# Decoupling the two spins with squares of Cholesky vectors: one Si–C σ bond and one Si–H σ bond of the molecule O=N[SiH2]CO

The molecule CH₅NO₂Si (SMILES O=N[SiH2]CO, with its heavy atoms numbered from the left). Bond lengths in Å: Si–C 1.97; Si–H7 1.45. We keep 4 electrons in 4 localized RHF/6-31G* orbitals, and freeze the other 44. Filled in the mean field: 1 = σ(Si–C), 2 = σ(Si–H7). Empty: 3 = σ*(Si–H7), 4 = σ*(Si–C). The exchange integrals (pq|pq) listed below are rounded up, to keep the repulsion positive.

H = Σ h_pq E_pq + ½ Σ (pq|rs) (E_pq E_rs − δ_qr E_ps), where E_pq = a†_p↑ a_q↑ + a†_p↓ a_q↓. It is defined by these rounded integrals, in millihartree, with h_pq = h_qp and (pq|rs) = (qp|rs) = (rs|pq). Any others are zero.
h11 = −1729, h22 = −1715, h33 = −1008, h44 = −1026, h12 = −75, h13 = −48, h14 = −17, h23 = 3, h24 = −57, h34 = −35
(11|11) = 598, (11|22) = 269, (11|33) = 292, (11|44) = 470, (22|22) = 595, (22|33) = 509, (22|44) = 294, (33|33) = 483, (33|44) = 307, (44|44) = 422
(12|12) = 6, (13|13) = 12, (14|14) = 104, (23|23) = 118, (24|24) = 17, (34|34) = 23
(11|12) = 11, (11|13) = 1, (11|14) = −68, (11|23) = 40, (11|24) = 30, (11|34) = 31, (22|12) = 6, (22|13) = 27, (22|14) = 46, (22|23) = −77, (22|24) = 3, (22|34) = 17, (33|12) = 5, (33|13) = 20, (33|14) = 46, (33|23) = −65, (33|24) = 3, (33|34) = 12, (44|12) = 7, (44|13) = 1, (44|14) = −39, (44|23) = 39, (44|24) = 17, (44|34) = 18
(12|13) = 6, (12|14) = 6, (12|23) = 7, (12|24) = 8, (12|34) = 8, (13|14) = 11, (13|23) = −2, (13|24) = 8, (13|34) = 12, (14|23) = 10, (14|24) = −2, (14|34) = −6, (23|24) = 4, (23|34) = −2, (24|34) = 16

Proved bounds are rounded outwards, and the gaps between them come from the printed numbers. Means, estimates and other approximate numbers below are rounded one at a time, so a list of them can miss its exact total in the last digit, and one that shows as zero may just be small. The bounds and gains that are used to compare choices come from unrounded coefficients, so a proof with rounded ones can differ from them. Choices that are combined are tuned again together, so their gains do not simply add.

The aim is to bound the lowest energy E of 4 electrons from below. Every level has a state with two electrons of each spin. One spin then has 6 states, against 36 for both together. So the plan is to pay for the repulsion between opposite spins with squares, and to solve what is left for each spin exactly.

## A trial state

H is small enough to diagonalize numerically, so we use the ground state and its energy to choose a short trial state, allowing up to seven configurations and 26 determinants in all. For an upper bound, mix these configurations, where |2200⟩ means a†_1↑ a†_1↓ a†_2↑ a†_2↓ acting on the vacuum, and so on:
φ1 = |2200⟩
φ2 = |2020⟩
φ3 = |0202⟩
φ4 = |↑↓↑↓⟩ − |↑↓↓↑⟩ − |↓↑↑↓⟩ + |↓↑↓↑⟩
The determinant |2200⟩ has the energy −2·1729 − 2·1715 + 598 + 595 + 4·269 − 2·6 = −4631. By the Slater–Condon rules, the lower triangle of ⟨φi|H + 4631|φj⟩ is
φ1: 0
φ2: 118, 1382
φ3: 104, 0, 1308
φ4: −36, 12, 12, 4790
Take ψ = 100 φ1 − 8 φ2 − 8 φ3 + φ4. Then ⟨ψ|H + 4631|ψ⟩ = −185834 and ⟨ψ|ψ⟩ = 10132, so E ≤ −4631 − 185834/10132 ≤ −4649.3.

## The repulsion between the spins

For one spin, let δn1 be the occupation of orbital 1 less its value in φ1, let T12 = a†_1 a_2 + a†_2 a_1, and so on, and let X_pq be δn_p for p = q and T_pq for p < q. Then
H = −1731 + H↑ + H↓ + C, with C = Σ (pq|rs) X_pq↑ X_rs↓.
Here H↑ has all the terms that act only on up electrons, along with the mean field of the down electrons in φ1, and likewise H↓. Eliminate δn4, since the δn add up to zero, and factorize C by Cholesky's method, each time taking the largest remaining diagonal element among the T that excite φ1. With the vectors rounded, and their weights lowered to keep the rest positive,
C = 117 L1↑ L1↓ + 102 L2↑ L2↓ + 16 L3↑ L3↓ + 6 L4↑ L4↓ + C′
L1 = T23 + 0.01 δn1 − 0.98 δn2 − 0.88 δn3 + 0.06 T12 − 0.02 T13 + 0.08 T14 + 0.03 T24 − 0.02 T34
L2 = T14 − 0.28 δn1 + 0.91 δn2 + 0.9 δn3 + 0.05 T12 + 0.11 T13 + 0.01 T23 − 0.02 T24 − 0.06 T34
L3 = T24 + 0.74 δn1 − 0.52 δn2 − 0.54 δn3 + 0.47 T12 + 0.49 T13 − 0.01 T14 + 0.03 T23 + 0.95 T34
L4 = T13 − 0.38 δn1 + 2.56 δn2 + 1.61 δn3 + 0.28 T12 + 0.01 T14 + 0.07 T24 + 0.75 T34
Exact elimination shows that the matrix of C′ is positive too, so C′ is a sum of more such terms.

## The plain squares

The square (L↑ + L↓)² shows that L↑ L↓ ≥ −½ L↑² − ½ L↓². Using this for every term cancels the repulsion within each spin too, and leaves each spin the one-electron operator
F = −1575.5 − 355 δn1 − 355 δn2 + 276 δn3 + 219 δn4 − 47.5 T12 − 3 T13 − 17.5 T14 − 11 T23 − 3 T24 + 38.5 T34
Its lowest eigenvalue, rounded down and checked in exact arithmetic, gives Onsager's bound, E ≥ −1731 − 2·1576.3 = −4883.6, which is about 234.3 below the upper bound. In φ1, each T_ia from a filled to an empty orbital has ⟨T_ia²⟩ = 1, so these squares have the mean Σ (ia|ia) = 12 + 104 + 118 + 17 = 251.

## Squares that nearly vanish

Let A be the anti-Hermitian partner of L, with a†_i a_a − a†_a a_i in place of each such T_ia, and no other terms. Then L + A annihilates φ1. For any w > 0 and any y,
w |L↑ + y A↑ + L↓/4w|² = ½ L↑ L↓ + w |L↑ + y A↑|² + L↓²/16w,
where |B|² = B†B, and the same square with the spins exchanged pays for the other half. The plain square has w = ¼ and y = 0. With y near 1, a larger w lowers φ1 less, but lowers the state that L excites more. Suppose that L has the weight K, and that the state excited by its first T lies Δ above φ1 in F. If nothing else mattered, the best values would be w = √(Δ² + K²)/4K and y = Δ/√(Δ² + K²), and would raise the bound by K + Δ − √(Δ² + K²).

That estimate takes each vector alone, and ignores all other states and terms. The last column is what each really adds to those above it, with every w and y tuned (computed, not proved).

| vector | K | Δ | estimated w | estimated gain | computed gain |
| --- | --- | --- | --- | --- | --- |
| L1 | 117 | 631 | 1.4 | 106.2 | 104.5 |
| L2 | 102 | 574 | 1.4 | 93.0 | 91.2 |
| L3 | 16 | 574 | 9.0 | 15.8 | 19.8 |
| L4 | 6 | 631 | 26.3 | 6.0 | 5.2 |

Treat L1, L2, L3 and L4, and keep the plain squares for the rest. Each spin is then left with the matrix F − Σ K (w |L + y A|² + L²/16w − ½ L²). Rounding can spoil the best w and y, so for a proof we tune them three times, with different safety margins, and keep the best rounded set.
Tuning gives (w, y) = (1.18, 0.98) for L1, (w, y) = (1.08, 1) for L2, (w, y) = (1.46, 1.08) for L3 and (w, y) = (1.03, 1.02) for L4. With one spin's occupations written in a row, the diagonal elements of its matrix are then about
1100: −1466, 1010: −1413, 0110: −1207, 1001: −1276, 0101: −1383, 0011: −1419
Its lowest eigenvector has a weight of about 0.98 on the mean field, and its lowest eigenvalue is at least −1466. So E ≥ −1731 − 2·1466 = −4663.

The lower bound is at most 13.7 below the upper bound. Evaluating each nonnegative part in ψ shows where that slack lies.

| part | slack |
| --- | --- |
| the squares for L1 | 1.0 |
| the squares for L2 | 1.7 |
| the squares for L3 | 2.5 |
| the squares for L4 | 0.9 |
| the plain squares for the rest of C | 5.1 |
| each spin's matrix, above its lowest eigenvalue | 2.4 |
| rounding of the total and of the rows above | 0.1 |

We also tried measuring each X in the squares from a new centre, found by a numerical search. A proof with the new centres raises the bound by only about 1.2, so keep the simpler one.

## Result

So −4663.0 ≤ E ≤ −4649.3 is proved for this Hamiltonian. The window is 13.7 millihartree wide, against the 18.3 by which the upper bound lies below the mean-field determinant. Diagonalizing in floating point gives E ≈ −4650.0, which isn't part of the proof.

# The same method for one Si–C σ bond and one Si–H σ bond of the molecule O=N[SiH2]CO with its Si–H7 bond stretched to 2.50 Å

The molecule CH₅NO₂Si (SMILES O=N[SiH2]CO, with its heavy atoms numbered from the left), with its Si–H7 bond stretched from 1.45 to 2.50 Å. Bond lengths in Å: Si–C 1.97. We keep 4 electrons in 4 localized RHF/6-31G* orbitals, and freeze the other 44. Filled in the mean field: 1 = σ(Si–C), 2 = σ(Si–H7). Empty: 3 = σ*(Si–H7), 4 = σ*(Si–C). The exchange integrals (pq|pq) listed below are rounded up, to keep the repulsion positive.

H = Σ h_pq E_pq + ½ Σ (pq|rs) (E_pq E_rs − δ_qr E_ps), where E_pq = a†_p↑ a_q↑ + a†_p↓ a_q↓. It is defined by these rounded integrals, in millihartree, with h_pq = h_qp and (pq|rs) = (qp|rs) = (rs|pq). Any others are zero.
h11 = −1656, h22 = −1244, h33 = −1067, h44 = −933, h12 = −47, h13 = −21, h14 = 4, h23 = −61, h24 = −47, h34 = −37
(11|11) = 596, (11|22) = 221, (11|33) = 259, (11|44) = 474, (22|22) = 416, (22|33) = 396, (22|44) = 235, (33|33) = 407, (33|44) = 268, (44|44) = 427
(12|12) = 5, (13|13) = 11, (14|14) = 105, (23|23) = 131, (24|24) = 12, (34|34) = 20
(11|12) = 4, (11|13) = −12, (11|14) = −61, (11|23) = 60, (11|24) = 27, (11|34) = 26, (22|12) = 8, (22|13) = 21, (22|14) = 31, (22|23) = −53, (22|24) = 3, (22|34) = 7, (33|12) = 8, (33|13) = 18, (33|14) = 38, (33|23) = −34, (33|24) = 4, (33|34) = 7, (44|12) = 4, (44|13) = −6, (44|14) = −41, (44|23) = 63, (44|24) = 16, (44|34) = 16
(12|13) = 6, (12|14) = 9, (12|23) = 9, (12|24) = 5, (12|34) = 6, (13|14) = 12, (13|24) = 6, (13|34) = 9, (14|23) = 16, (14|24) = −3, (14|34) = −6, (23|24) = 2, (23|34) = 2, (24|34) = 14

The aim is to bound the lowest energy E of 4 electrons from below. Every level has a state with two electrons of each spin. One spin then has 6 states, against 36 for both together.

## A trial state

H is small enough to diagonalize numerically, so we use the ground state and its energy to choose a short trial state, allowing up to seven configurations and 26 determinants in all. For an upper bound, mix these configurations, where |2200⟩ means a†_1↑ a†_1↓ a†_2↑ a†_2↓ acting on the vacuum, and so on:
φ1 = |2200⟩
φ2 = |2020⟩
φ3 = |0202⟩
φ4 = |0022⟩
φ5 = |↑↓↑↓⟩ − |↑↓↓↑⟩ − |↓↑↑↓⟩ + |↓↑↓↑⟩
The determinant |2200⟩ has the energy −2·1656 − 2·1244 + 596 + 416 + 4·221 − 2·5 = −3914. By the Slater–Condon rules, the lower triangle of ⟨φi|H + 3914|φj⟩ is
φ1: 0
φ2: 131, 485
φ3: 105, 0, 1319
φ4: 0, 105, 131, 1780
φ5: −44, −8, −8, −44, 3050
Take ψ = 50 φ1 − 13 φ2 − 4 φ3 + φ4 + φ5. Then ⟨ψ|H + 3914|ψ⟩ = −112395 and ⟨ψ|ψ⟩ = 2690, so E ≤ −3914 − 112395/2690 ≤ −3955.7.

## The repulsion between the spins

For one spin, let δn1 be the occupation of orbital 1 less its value in φ1, let T12 = a†_1 a_2 + a†_2 a_1, and so on, and let X_pq be δn_p for p = q and T_pq for p < q. Then
H = −1454 + H↑ + H↓ + C, with C = Σ (pq|rs) X_pq↑ X_rs↓.
Eliminate δn4, since the δn add up to zero, and factorize C by Cholesky's method, each time taking the largest remaining diagonal element among the T that excite φ1. With the vectors rounded, and their weights lowered to keep the rest positive,
C = 130 L1↑ L1↓ + 102 L2↑ L2↓ + 11 L3↑ L3↓ + 6 L4↑ L4↓ + C′
L1 = T23 − 0.02 δn1 − 0.89 δn2 − 0.74 δn3 + 0.07 T12 + 0.12 T14 + 0.02 T24 + 0.02 T34
L2 = T14 − 0.19 δn1 + 0.83 δn2 + 0.88 δn3 + 0.08 T12 + 0.12 T13 − 0.03 T24 − 0.06 T34
L3 = T24 + 0.88 δn1 − 0.69 δn2 − 0.62 δn3 + 0.43 T12 + 0.54 T13 − 0.02 T14 − 0.05 T23 + 1.16 T34
L4 = T13 − 1.41 δn1 + 3.31 δn2 + 2.67 δn3 + 0.39 T12 − 0.02 T14 + 0.05 T23 + 0.07 T24 + 0.45 T34
Exact elimination shows that the matrix of C′ is positive too, so C′ is a sum of more such terms.

## The plain squares

The square (L↑ + L↓)² shows that L↑ L↓ ≥ −½ L↑² − ½ L↓². Using this for every term cancels the repulsion within each spin too, and leaves each spin the one-electron operator
F = −1359.5 − 380.5 δn1 − 252 δn2 − 41.5 δn3 + 203 δn4 − 27.5 T12 − 7.5 T13 − 12 T14 − 13.5 T23 − 2 T24 + 10.5 T34
Its lowest eigenvalue, rounded down and checked in exact arithmetic, gives Onsager's bound, E ≥ −1454 − 2·1360.8 = −4175.6, which is about 219.9 below the upper bound. In φ1, each T_ia from a filled to an empty orbital has ⟨T_ia²⟩ = 1, so these squares have the mean Σ (ia|ia) = 11 + 105 + 131 + 12 = 259.

## Squares that nearly vanish

The last column is what each really adds to those above it, with every w and y tuned (computed, not proved).

| vector | K | Δ | estimated w | estimated gain | computed gain |
| --- | --- | --- | --- | --- | --- |
| L1 | 130 | 210.5 | 0.5 | 93.1 | 87.2 |
| L2 | 102 | 583.5 | 1.5 | 93.2 | 91.7 |
| L3 | 11 | 455 | 10.3 | 10.9 | 15.7 |
| L4 | 6 | 339 | 14.1 | 5.9 | 3.0 |

Treat L1, L2, L3 and L4, and keep the plain squares for the rest.
Tuning gives (w, y) = (0.4, 0.84) for L1, (w, y) = (1.23, 0.99) for L2, (w, y) = (0.96, 1.12) for L3 and (w, y) = (0.62, 0.69) for L4. With one spin's occupations written in a row, the diagonal elements of its matrix are then about
1100: −1261, 1010: −1245, 0110: −1183, 1001: −1032, 0101: −1206, 0011: −1230
Its lowest eigenvector has a weight of about 0.96 on the mean field, and its lowest eigenvalue is at least −1262. So E ≥ −1454 − 2·1262 = −3978.

The lower bound is at most 22.3 below the upper bound.

| part | slack |
| --- | --- |
| the squares for L1 | 2.6 |
| the squares for L2 | 1.6 |
| the squares for L3 | 4.0 |
| the squares for L4 | 2.5 |
| the plain squares for the rest of C | 6.7 |
| each spin's matrix, above its lowest eigenvalue | 4.9 |

We also tried measuring each X in the squares from a new centre, found by a numerical search. A proof with the new centres raises the bound by only about 3.2, so keep the simpler one.

## Result

So −3978.0 ≤ E ≤ −3955.7 is proved for this Hamiltonian. The window is 22.3 millihartree wide, against the 41.7 by which the upper bound lies below the mean-field determinant. Diagonalizing in floating point gives E ≈ −3956.6, which isn't part of the proof.

# The same method for one Si–C σ bond and one Si–H σ bond of the molecule O=N[SiH2]CO with its Si–H7 bond stretched to 3.70 Å

The molecule CH₅NO₂Si (SMILES O=N[SiH2]CO, with its heavy atoms numbered from the left), with its Si–H7 bond stretched from 1.45 to 3.70 Å. Bond lengths in Å: Si–C 1.97. We keep 4 electrons in 4 localized RHF/6-31G* orbitals, and freeze the other 44. Filled in the mean field: 1 = σ(Si–C), 2 = σ(Si–H7). Empty: 3 = σ*(Si–H7), 4 = σ*(Si–C). The exchange integrals (pq|pq) listed below are rounded up, to keep the repulsion positive.

H = Σ h_pq E_pq + ½ Σ (pq|rs) (E_pq E_rs − δ_qr E_ps), where E_pq = a†_p↑ a_q↑ + a†_p↓ a_q↓. It is defined by these rounded integrals, in millihartree, with h_pq = h_qp and (pq|rs) = (qp|rs) = (rs|pq). Any others are zero.
h11 = −1605, h22 = −1019, h33 = −984, h44 = −881, h12 = −33, h13 = −6, h14 = 13, h23 = −88, h24 = −46, h34 = −33
(11|11) = 592, (11|22) = 193, (11|33) = 241, (11|44) = 475, (22|22) = 339, (22|33) = 329, (22|44) = 202, (33|33) = 345, (33|44) = 247, (44|44) = 430
(12|12) = 6, (13|13) = 11, (14|14) = 106, (23|23) = 146, (24|24) = 11, (34|34) = 18
(11|12) = 2, (11|13) = −15, (11|14) = −59, (11|23) = 76, (11|24) = 28, (11|34) = 16, (22|12) = 6, (22|13) = 16, (22|14) = 25, (22|23) = −57, (22|24) = 1, (22|34) = 8, (33|12) = 8, (33|13) = 14, (33|14) = 34, (33|23) = −20, (33|24) = 3, (33|34) = 8, (44|12) = 4, (44|13) = −7, (44|14) = −42, (44|23) = 79, (44|24) = 19, (44|34) = 12
(12|13) = 6, (12|14) = 11, (12|23) = 11, (12|24) = 5, (12|34) = 6, (13|14) = 9, (13|23) = 1, (13|24) = 5, (13|34) = 10, (14|23) = 18, (14|24) = −3, (14|34) = −3, (23|24) = 5, (23|34) = 1, (24|34) = 12

The aim is to bound the lowest energy E of 4 electrons from below. Every level has a state with two electrons of each spin. One spin then has 6 states, against 36 for both together.

## A trial state

H is small enough to diagonalize numerically, so we use the ground state and its energy to choose a short trial state, allowing up to seven configurations and 26 determinants in all. For an upper bound, mix these configurations, where |2↑↓0⟩ means a†_1↑ a†_1↓ a†_2↑ a†_3↓ acting on the vacuum, and so on:
φ1 = |2200⟩
φ2 = |2020⟩
φ3 = |0202⟩
φ4 = |0022⟩
φ5 = |2↑↓0⟩ − |2↓↑0⟩
φ6 = |↑↓↑↓⟩ − |↑↓↓↑⟩ − |↓↑↑↓⟩ + |↓↑↓↑⟩
The determinant |2200⟩ has the energy −2·1605 − 2·1019 + 592 + 339 + 4·193 − 2·6 = −3557. By the Slater–Condon rules, the lower triangle of ⟨φi|H + 3557|φj⟩ is
φ1: 0
φ2: 146, 258
φ3: 106, 0, 1312
φ4: 0, 106, 146, 1554
φ5: 2, 76, 0, 0, 524
φ6: −46, −12, −12, −46, −26, 2568
Take ψ = 50 φ1 − 23 φ2 − 4 φ3 + 2 φ4 + 2 φ5 + φ6. Then ⟨ψ|H + 3557|ψ⟩ = −232766 and ⟨ψ|ψ⟩ = 3061, so E ≤ −3557 − 232766/3061 ≤ −3633.0.

## The repulsion between the spins

For one spin, let δn1 be the occupation of orbital 1 less its value in φ1, let T12 = a†_1 a_2 + a†_2 a_1, and so on, and let X_pq be δn_p for p = q and T_pq for p < q. Then
H = −1317 + H↑ + H↓ + C, with C = Σ (pq|rs) X_pq↑ X_rs↓.
Eliminate δn4, since the δn add up to zero, and factorize C by Cholesky's method, each time taking the largest remaining diagonal element among the T that excite φ1. With the vectors rounded, and their weights lowered to keep the rest positive,
C = 143 L1↑ L1↓ + 103 L2↑ L2↓ + 10 L3↑ L3↓ + 7 L4↑ L4↓ + C′
L1 = T23 − 0.02 δn1 − 0.93 δn2 − 0.68 δn3 + 0.08 T12 + 0.01 T13 + 0.12 T14 + 0.03 T24 + 0.01 T34
L2 = T14 − 0.16 δn1 + 0.8 δn2 + 0.84 δn3 + 0.09 T12 + 0.08 T13 + 0.01 T23 − 0.03 T24 − 0.03 T34
L3 = T24 + 0.8 δn1 − 1.07 δn2 − 0.97 δn3 + 0.46 T12 + 0.48 T13 − 0.04 T14 + 0.07 T23 + 1.1 T34
L4 = T13 − 1.31 δn1 + 2.85 δn2 + 2.46 δn3 + 0.37 T12 + 0.1 T14 − 0.11 T23 + 0.05 T24 + 0.62 T34
Exact elimination shows that the matrix of C′ is positive too, so C′ is a sum of more such terms.

## The plain squares

The square (L↑ + L↓)² shows that L↑ L↓ ≥ −½ L↑² − ½ L↓². Using this for every term cancels the repulsion within each spin too, and leaves each spin the one-electron operator
F = −1257 − 392.5 δn1 − 206 δn2 − 104 δn3 + 190.5 δn4 − 20 T12 − 7.5 T13 − 12 T14 − 20.5 T23 − 4 T24 − 2 T34
Its lowest eigenvalue, rounded down and checked in exact arithmetic, gives Onsager's bound, E ≥ −1317 − 2·1261.3 = −3839.6, which is about 206.6 below the upper bound. In φ1, each T_ia from a filled to an empty orbital has ⟨T_ia²⟩ = 1, so these squares have the mean Σ (ia|ia) = 11 + 106 + 146 + 11 = 274.

## Squares that nearly vanish

The last column is what each really adds to those above it, with every w and y tuned (computed, not proved).

| vector | K | Δ | estimated w | estimated gain | computed gain |
| --- | --- | --- | --- | --- | --- |
| L1 | 143 | 102 | 0.3 | 69.3 | 52.4 |
| L2 | 103 | 583 | 1.4 | 94.0 | 89.6 |
| L3 | 10 | 396.5 | 9.9 | 9.9 | 13.1 |
| L4 | 7 | 288.5 | 10.3 | 6.9 | 1.4 |

Treat L1, L2 and L3, and keep the plain squares for the rest.
Tuning gives (w, y) = (0.28, 0.51) for L1, (w, y) = (1.11, 0.99) for L2 and (w, y) = (0.61, 1.29) for L3. With one spin's occupations written in a row, the diagonal elements of its matrix are then about
1100: −1176, 1010: −1165, 0110: −1053, 1001: −938, 0101: −1059, 0011: −1073
Its lowest eigenvector has a weight of about 0.69 on the mean field, and its lowest eigenvalue is at least −1183.8. So E ≥ −1317 − 2·1183.8 = −3684.6.

The lower bound is at most 51.6 below the upper bound.

| part | slack |
| --- | --- |
| the squares for L1 | 6.4 |
| the squares for L2 | 2.1 |
| the squares for L3 | 6.3 |
| the plain squares for the rest of C | 16.7 |
| each spin's matrix, above its lowest eigenvalue | 20.1 |

## Recentring

Each spin can now move away from the mean field without paying for the repulsion between the two spins' displacements. To make it pay, measure each X from a new centre x. Then
C = Σ (pq|rs) [(X↑ − x)_pq (X↓ − x)_rs + x_pq (X↑ + X↓ − x)_rs].
Treat the first term as before, with the same A, and give each spin its own linear term and half of the constant. The best centres are the means of the X in the lowest state, or mixture of states, that results.

In the present eigenvector, the largest means are about −0.30 for δn2, 0.30 for δn3 and 0.91 for T23. With every vector treated, and the centres tuned to suit, going back to the plain square would lose about 8.5 for L4 (computed, not proved). So treat L4 too. For that choice, a numerical search leads to the centres −0.02 for δn1, −0.23 for δn2, 0.24 for δn3, 0.01 for δn4, 0.12 for T12, −0.02 for T14, −0.01 for T23, 0.01 for T24 and 0.02 for T34.
Tuning gives (w, y) = (0.3, 0.55) for L1, (w, y) = (1.2, 0.99) for L2, (w, y) = (0.49, 0.82) for L3 and (w, y) = (0.43, 1.11) for L4. With one spin's occupations written in a row, the diagonal elements of its matrix are then about
1100: −1171, 1010: −1163, 0110: −1078, 1001: −914, 0101: −1091, 0011: −1100
Its lowest eigenvector has a weight of about 0.99 on the mean field, and its lowest eigenvalue is at least −1171.8. So E ≥ −1317 − 2·1171.8 = −3660.6.

The lower bound is at most 27.6 below the upper bound.

| part | slack |
| --- | --- |
| the squares for L1 | 3.2 |
| the squares for L2 | 1.8 |
| the squares for L3 | 5.8 |
| the squares for L4 | 3.0 |
| the plain squares for the rest of C | 9.0 |
| each spin's matrix, above its lowest eigenvalue | 4.8 |

## Result

So −3660.6 ≤ E ≤ −3633.0 is proved for this Hamiltonian. The window is 27.6 millihartree wide, against the 76 by which the upper bound lies below the mean-field determinant. Diagonalizing in floating point gives E ≈ −3633.8, which isn't part of the proof.